Blume–Emery–Griffiths model on the kagome bilayer, with J₁, J₁′, J₂, K₁, h and D

The infinite kagome bilayer consists of the integer points (x, y, z) with z = 0 or 1, and x and y not both even, with metric R² = x² + xy + y² + z². Each site has a spin S = 0 or ±1, and H = Σ J SᵢSⱼ + Σ K Sᵢ²Sⱼ² + Σ D Sᵢ² − Σ h Sᵢ, counting each pair once, with couplings labelled by symmetry class.

class | R² | example | pairs per site
1 | 1 | (1,0,0) to (0,1,0), Δz = 0 | 2
1′ | 1 | (1,0,0) to (1,0,1), Δz = ±1 | 1/2
2 | 2 | (0,1,0) to (1,0,1) | 2

Bound the ground-state energy per site, E₀, for (J₁, J₁′, J₂, K₁, h, D) = (3, 3, −3, 2, 1, 8), (4, 1, 2, 3, 23, 5) and (3, 2, 1, −3, 1, 5).

With spatial averages M = ⟨S⟩, Q = ⟨S²⟩, C = ⟨SᵢSⱼ⟩ and X = ⟨Sᵢ²Sⱼ²⟩, the energy per site is E = 2J₁C₁ + (1/2)J₁′C₁′ + 2J₂C₂ + 2K₁X₁ − hM + DQ. An inequality that holds in every state of a small cluster can be averaged over all the cluster's symmetry images. That makes it a linear constraint on these moments in any configuration, periodic or not. Below, a, b, c, … are the values on a cluster's sites, in order, and brackets give the classes of their pairs. Each step adds a constraint that the last optimum violates, and minimizes E again. The steps were picked from a wider search, with the final certificate known.

For (3, 3, −3, 2, 1, 8), E = −M + 8Q + 6C₁ + (3/2)C₁′ − 6C₂ + 4X₁. Term by term, E ≥ −29/2 at the moments (M, Q, C₁, C₁′, C₂, X₁) = (1, 0, −1, −1, 1, 0).
On the site a (1,0,0), the integer N = a has ⟨N⟩ = M and ⟨N²⟩ = Q, so N(N−1) ≥ 0 gives L₁ = −M + Q ≥ 0. It was −1 at the last optimum; now linear programming gives E ≥ −27/2 at (0, 0, −1, −1, 1, 0).
On (0,1,0), (1,0,1) [in class 2], (b−a)(b−a−1) ≥ 0 gives L₂ = Q − C₂ ≥ 0. It was −1; now E ≥ −15/2 at (0, 0, −1, −1, 0, 0).
On (1,0,0), (1,0,1) [in class 1′], (a+b)(a+b−1) ≥ 0 gives L₃ = −M + Q + C₁′ ≥ 0. It was −1; now E ≥ −13/2 at (−1, 0, −1, −1, 0, 0).
On the sites of L₁, (a)(a+1) ≥ 0 gives L₄ = M + Q ≥ 0. It was −1; now E ≥ −6 at (0, 0, −1, 0, 0, 0).
On (1,0,0), (0,1,0) [in class 1], (a+b)(a+b+1) ≥ 0 gives L₅ = M + Q + C₁ ≥ 0. It was −1; now E ≥ −11/2 at (1/2, 1/2, −1, 0, 1/2, 0).
On the sites of L₅, (a+b)(a+b−1) ≥ 0 gives L₆ = −M + Q + C₁ ≥ 0. It was −1, but (0, 1, −1, −1, 1, 0) still reaches −11/2.
On the sites of L₅, ab + a²b² ≥ 0 in all 3² states, so L₇ = C₁ + X₁ ≥ 0. It was −1; now E ≥ −3/2 at (0, 1, −1, −1, 1, 1).
On the triangle a (1,0,0), b (0,1,0), c (1,1,1) [ab in class 1; ac, bc in 2], (a+b−c)(a+b−c−1) ≥ 0 gives L₈ = −M + 3Q + 2C₁ − 4C₂ ≥ 0. It was −3; now E ≥ 0 at (0, 0, 0, 0, 0, 0).
The certificate is E = (3/2)L₃ + 2L₅ + L₇ + (3/2)L₈ + 3X₁, in which no term is negative. From above, a search of periodic cells suggests S = 0 everywhere. Per cell SᵢSⱼ sums to 0 over 12, 0 over 3 and 0 over 12 pairs, which matches the optimum, so E₀ = 0.
Relative to the ordering energy (a uniformly random configuration’s energy minus this one’s), 64/9, the gap went 204%, 190%, 105%, 91%, 84%, 77%, 77%, 21%, 0, and dropping one constraint reopens it to 21% (L₃), 14% (L₇) or 21% (L₈). Dropping just L₅ costs nothing. For general couplings the multipliers are J₁′/2 on L₃, (J₂ − h + D)/2 on L₅, (2J₂ + h + D − J₁′)/2 on L₆, (4J₁ + J₁′ − J₂ − 2D)/2 on L₇, −J₂/2 on L₈ and (J₂ + 4K₁ + 2D − 4J₁ − J₁′)/2 on X₁. Varying h alone, the proof holds for 1 ≤ h ≤ 5. Above 5 the structure is beaten by S = +1 at (1,1,0), (0,1,1); otherwise S = 0, with periods (2,0,0), (0,2,0) (6-site cell), with moments (1/3, 1/3, 0, 0, 1/6, 0).

For (4, 1, 2, 3, 23, 5), E = −23M + 5Q + 8C₁ + (1/2)C₁′ + 4C₂ + 6X₁. With L₁ to L₈, E ≥ −22 at (1, 1, 0, 0, −1, 0).
On the sites of L₅, (a+b−1)(a+b−2) ≥ 0 gives L₉ = 1 − 3M + Q + C₁ ≥ 0. It was −1; now E ≥ −29/2 at (2/3, 1, 0, −1/3, −1, 0).
On the sites of L₂, (a+b−1)(a+b−2) ≥ 0 gives L₁₀ = 1 − 3M + Q + C₂ ≥ 0. It was −1; now E ≥ −21/2 at (2/3, 1, 0, −1/3, 0, 0).
On the sites of L₃, (a+b−1)(a+b−2) ≥ 0 gives L₁₁ = 1 − 3M + Q + C₁′ ≥ 0. It was −1/3; now E ≥ −31/3 at (2/3, 1, 0, 0, 0, 0).
On the sites of L₈, (a+b+c−1)(a+b+c−2) ≥ 0 gives L₁₂ = 2 − 9M + 3Q + 2C₁ + 4C₂ ≥ 0. It was −1; now E ≥ −28/3 at (2/3, 1, 0, 0, 1/4, 0).
On (1,0,0), (0,1,0), (1,1,0) [all pairs in class 1], −a² − b² − c² + a²b² + a²c² + b²c² ≥ −1 in all 3³ states, so L₁₃ = 1 − 3Q + 3X₁ ≥ 0. It was −2; now E ≥ −7 at (1/2, 1/2, 0, 0, 1/4, 1/6).
On the sites of L₅, −a − b + a² + b² + ab − a²b² ≥ 0 in all 3² states, so L₁₄ = −2M + 2Q + C₁ − X₁ ≥ 0. It was −1/6; now E ≥ −6 at (1/2, 1/2, 1/6, 0, 1/6, 1/6).
On a (1,0,0), b (0,1,0), c (1,1,0), d (1,0,1), e (0,1,1), f (1,1,1) [ab, ac, bc, de, df, ef in 1; ad, be, cf in 1′; ae, af, bd, bf, cd, ce in 2], N = a+b+c+d+e+f has ⟨N⟩ = 6M and ⟨N²⟩ = 6Q + 12C₁ + 6C₁′ + 12C₂, so (N−2)(N−3) ≥ 0 gives L₁₅ = 1 − 5M + Q + 2C₁ + C₁′ + 2C₂ ≥ 0. It was −1/3; now E ≥ −35/6 at (2/3, 2/3, 1/3, 1/3, 1/3, 1/3).
The certificate is E + 35/6 = (11/4)L₁ + (3/4)L₁₂ + (23/6)L₁₃ + (11/2)L₁₄ + (1/2)L₁₅. Take S = +1 where x ≡ 0 mod 2; otherwise S = 0 (6-site cell). Per cell SᵢSⱼ sums to 0 over 12, 1 over 3 and 0 over 12 pairs, and the moments are (1/3, 1/3, 0, 1/3, 0, 0), so E₀ = −35/6.
Relative to the ordering energy, 6 + 35/6 = 71/6, the gap went 137%, 73%, 39%, 38%, 30%, 9.9%, 1.4%, 0, and dropping one constraint reopens it to 3.6% (L₁), 8.5% (L₁₂), 26% (L₁₃), 7.7% (L₁₄) or 1.4% (L₁₅). In this structure (1,0,0) and its periodic copies can each change at no cost, and no two share a term, so the residual entropy is at least (1/6) ln 2 per site.

For (3, 2, 1, −3, 1, 5), E = −M + 5Q + 6C₁ + C₁′ + 2C₂ − 6X₁. With L₁ to L₁₅, E ≥ −7 at (0, 1, −1, −1/2, 1/4, 1).
On the sites of L₁₃, 2a² + 2b² + 2c² + 3ab + 3ac + 3bc − a²b² − a²c² − b²c² ≥ 0 in all 3³ states, so L₁₆ = 2Q + 3C₁ − X₁ ≥ 0. It was −2; now E ≥ −6 at (−1/6, 1/4, 1/6, −5/12, −1, 1).
On the sites of L₂, (a+b)(a+b−1) ≥ 0 gives L₁₇ = −M + Q + C₂ ≥ 0. It was −7/12, but (−5/16, 11/16, −1/8, −1, −1, 1) still reaches −6.
On the sites of L₁₅, N = a+b+c+d+e+f has ⟨N⟩ = 6M and ⟨N²⟩ = 6Q + 12C₁ + 6C₁′ + 12C₂, so N(N−1) ≥ 0 gives L₁₈ = −M + Q + 2C₁ + C₁′ + 2C₂ ≥ 0. It was −9/4; now E ≥ −22/5 at (−1/5, 1/5, 1/5, −2/5, −1/5, 1).
On the sites of L₅, a² + b² − 2a²b² ≥ 0 in all 3² states, so L₁₉ = Q − X₁ ≥ 0. It was −4/5; now E ≥ −10/3 at (1/4, 1, −1/3, −3/4, 1/3, 1).
The certificate is E + 10/3 = (4/3)L₁₆ + L₁₈ + (4/3)L₁₉ + (10/3)(1 − X₁). Take S = −1 at (1,0,0), (1,1,0), (1,0,1); otherwise S = +1, with periods (2,0,0), (0,2,0) (6-site cell). Per cell SᵢSⱼ sums to −4 over 12, 1 over 3 and −4 over 12 pairs, and the moments are (0, 1, −1/3, 1/3, −1/3, 1), so E₀ = −10/3.
Relative to the ordering energy, 2/3 + 10/3 = 4, the gap went 92%, 67%, 67%, 27%, 0, and dropping one constraint reopens it to 67% (L₁₆), 58% (L₁₈) or 27% (L₁₉).

The searches whose results were kept took 0.3 s.